How small can Dy¹⁶⁺ be?

Dy¹⁶⁺ (tin-like dysprosium) has 50 electrons and a fixed nucleus, with H = Σᵢ(−½∇ᵢ² − 66/rᵢ) + W (continuum, nonrelativistic, atomic units), where W sums 1/rᵢⱼ over 1225 pairs. What do bounds on energies prove about ⟨Σrᵢ⟩, ⟨Σrᵢ²⟩ and ⟨Σ1/rᵢ²⟩ in an exact ground state, of energy E?

Bounds are rounded outwards (lower ones down, upper ones up), as are the two percentages that pin ⟨Σ1/rᵢ²⟩. The gap and percentages come from the printed numbers.

The Hartree–Fock determinant [Kr] 4d¹⁰ 4f⁴ ⁵I gives E ≤ −11558. So for an observable A and any number t, a lower bound L on H + tA gives, in the ground state, t⟨A⟩ ≥ L − E ≥ L + 11558. Smearing the 50 electrons to Gaussians of width s lowers their repulsion, and their difference from a screening charge (charges q shaped like exp(−r²/a²)) has a positive Coulomb energy. Dropping that square gives Onsager's inequality W ≥ Σᵢu(rᵢ) − D, with u(r) = maxₛ[Σq erf(r/√(a² + s²))/r − 1/(√(2π)s)] and D = ΣΣqq′/√(π(a² + a′²)). That leaves independent electrons, whose lowest levels we add up. At t = 0, (q, a) = (1.7, 0.022), (6, 0.064), (16.6, 0.17), (25.6, 0.48) gives D ≤ 3844.49 (the unrounded sum of self-energies near 52.4, 224, 647, 545 and cross terms near 170, 186, 102, 619, 358, 942). At a few radii, with one term for each Gaussian and the smeared electron's self-energy last, adding the terms as rounded:

r | best s | u(r) | screened charge 66 − ru
0.01 | 0.015 | 69 + 102 + 110 + 60 − 27 = 314 | 62.9
0.02 | 0.017 | 59 + 99 + 109 + 60 − 23 = 304 | 59.9
0.05 | 0.026 | 32.7 + 83.3 + 105.9 + 59.9 − 15.3 = 266.5 | 52.7
0.1 | 0.041 | 17.0 + 56.2 + 96.5 + 59.1 − 9.7 = 219.1 | 44.1
0.2 | 0.069 | 8.5 + 29.9 + 72.8 + 56.4 − 5.8 = 161.8 | 33.6
0.5 | 0.16 | 3.40 + 12.00 + 33.12 + 42.89 − 2.49 = 88.92 | 21.5
1 | 0.36 | 1.70 + 6.00 + 16.59 + 25.13 − 1.11 = 48.31 | 17.7

Lower bounds on the filled levels of −½∇² − 66/r + u are 1s² −1878.60, 2s² −316.36, 2p⁶ −303.40, 3s² −82.23, 3p⁶ −76.20, 3d¹⁰ −64.70, 4s² −27.12, 4p⁶ −24.63, 4d¹⁰ −20.05, 4f⁴ −14.19, so E ≥ −7938.26 − 3844.49 ≥ −11783. That gap, 225 or 1.9% of the upper bound's size, gets divided by t, so t can't be small, while a large t distorts the atom.

The virial theorem puts the kinetic energy at T ≤ 11783. Hardy's inequality gives ⟨Σ1/rᵢ²⟩ ≤ 8T ≤ 94264. Filling oscillator shells, 2 × 1.5 + 6 × 2.5 + 12 × 3.5 + 20 × 4.5 + 10 × 5.5 = 205, gives ⟨Σrᵢ²⟩ ≥ 205²/2T ≥ 1.78. Filling hydrogenic ones gives ⟨Σ1/rᵢ⟩ ≤ 2√((2/2 + 8/8 + 18/18 + 22/32)T) ≤ 417, so ⟨Σrᵢ⟩ ≥ 50²/417 ≥ 5.9. Adding tA to the one-electron potential, and refitting the screening, gives, around the best t:

A | t | L | ⟨A⟩
Σ1/rᵢ² | −0.015 | −12147 | ≤ 39267
Σ1/rᵢ² | −0.03 | −12567 | ≤ 33634
Σ1/rᵢ² | −0.07 | −14160 | ≤ 37172
Σ1/rᵢ² | 0.03 | −11179 | ≥ 12633
Σ1/rᵢ² | 0.07 | −10544 | ≥ 14485
Σ1/rᵢ² | 0.15 | −9614 | ≥ 12960
Σrᵢ | 70 | −10725 | ≥ 11.9
Σrᵢ | 150 | −9661 | ≥ 12.6
Σrᵢ | 300 | −7890 | ≥ 12.2
Σrᵢ² | 100 | −11153 | ≥ 4.05
Σrᵢ² | 200 | −10675 | ≥ 4.41
Σrᵢ² | 500 | −9606 | ≥ 3.90

With the term 200r², (q, a) = (1.6, 0.021), (4.5, 0.058), (12.9, 0.13), (31.1, 0.32) gives D ≤ 4644.44 and, per electron, the lower bounds 1s² −1848.80, 2s² −288.34, 2p⁶ −275.11, 3s² −51.78, 3p⁶ −46.16, 3d¹⁰ −35.72, 4s² 25.30, 4p⁶ 27.20, 4d¹⁰ 29.83, 4f⁴ 30.07, so H + tA ≥ −6030.28 − 4644.44 ≥ −10675. Hence ⟨Σrᵢ²⟩ ≥ (−10675 + 11558)/200 ≥ 4.41.

With the term 150r, (q, a) = (1.5, 0.021), (5.2, 0.059), (14.3, 0.14), (29.1, 0.33) gives D ≤ 4663.99 and, per electron, the lower bounds 1s² −1844.40, 2s² −274.88, 2p⁶ −263.16, 3s² −28.77, 3p⁶ −23.78, 3d¹⁰ −14.70, 4s² 49.29, 4p⁶ 51.18, 4d¹⁰ 54.02, 4f⁴ 55.65, so H + tA ≥ −4996.28 − 4663.99 ≥ −9661. Hence ⟨Σrᵢ⟩ ≥ (−9661 + 11558)/150 ≥ 12.6.

The term −0.03/r² lowers the effective l of s states to √(¼ − 0.06) − ½ = −0.064. Then (q, a) = (1.6, 0.02), (6.1, 0.061), (16.5, 0.17), (25.4, 0.47) gives D ≤ 3867.89 and, per electron, the lower bounds 1s² −2179.46, 2s² −347.35, 2p⁶ −311.76, 3s² −88.92, 3p⁶ −78.04, 3d¹⁰ −65.67, 4s² −29.02, 4p⁶ −25.27, 4d¹⁰ −20.46, 4f⁴ −14.47, so H + tA ≥ −8699.10 − 3867.89 ≥ −12567. Hence ⟨Σ1/rᵢ²⟩ ≤ (−12567 + 11558)/(−0.03) ≤ 33634.

For comparison, per electron in the determinant's (not canonical) orbitals:

subshell | ⟨1/r²⟩ | ⟨r⟩ | ⟨r²⟩
1s | 8594 | 0.0230 | 0.000705
2s | 943 | 0.0975 | 0.0112
2p | 315 | 0.0827 | 0.00829
3s | 206 | 0.250 | 0.0714
3p | 68.4 | 0.240 | 0.0667
3d | 39.2 | 0.213 | 0.0529
4s | 51.6 | 0.551 | 0.341
4p | 16.9 | 0.560 | 0.354
4d | 9.03 | 0.576 | 0.380
4f | 4.85 | 0.596 | 0.415
sum over all 50 | 22493 | 17.4 | 9.41

So ⟨Σ1/rᵢ²⟩, of which 1s supplies 76%, is pinned between 64% and 150% of the determinant's value. The bound on ⟨Σrᵢ⟩ reaches 72% (from T alone, 34%), and that on ⟨Σrᵢ²⟩, of which 4d supplies 40%, reaches 47% (from T alone, 19%). Neither gets an upper bound, since for t < 0 the energy is unbounded below.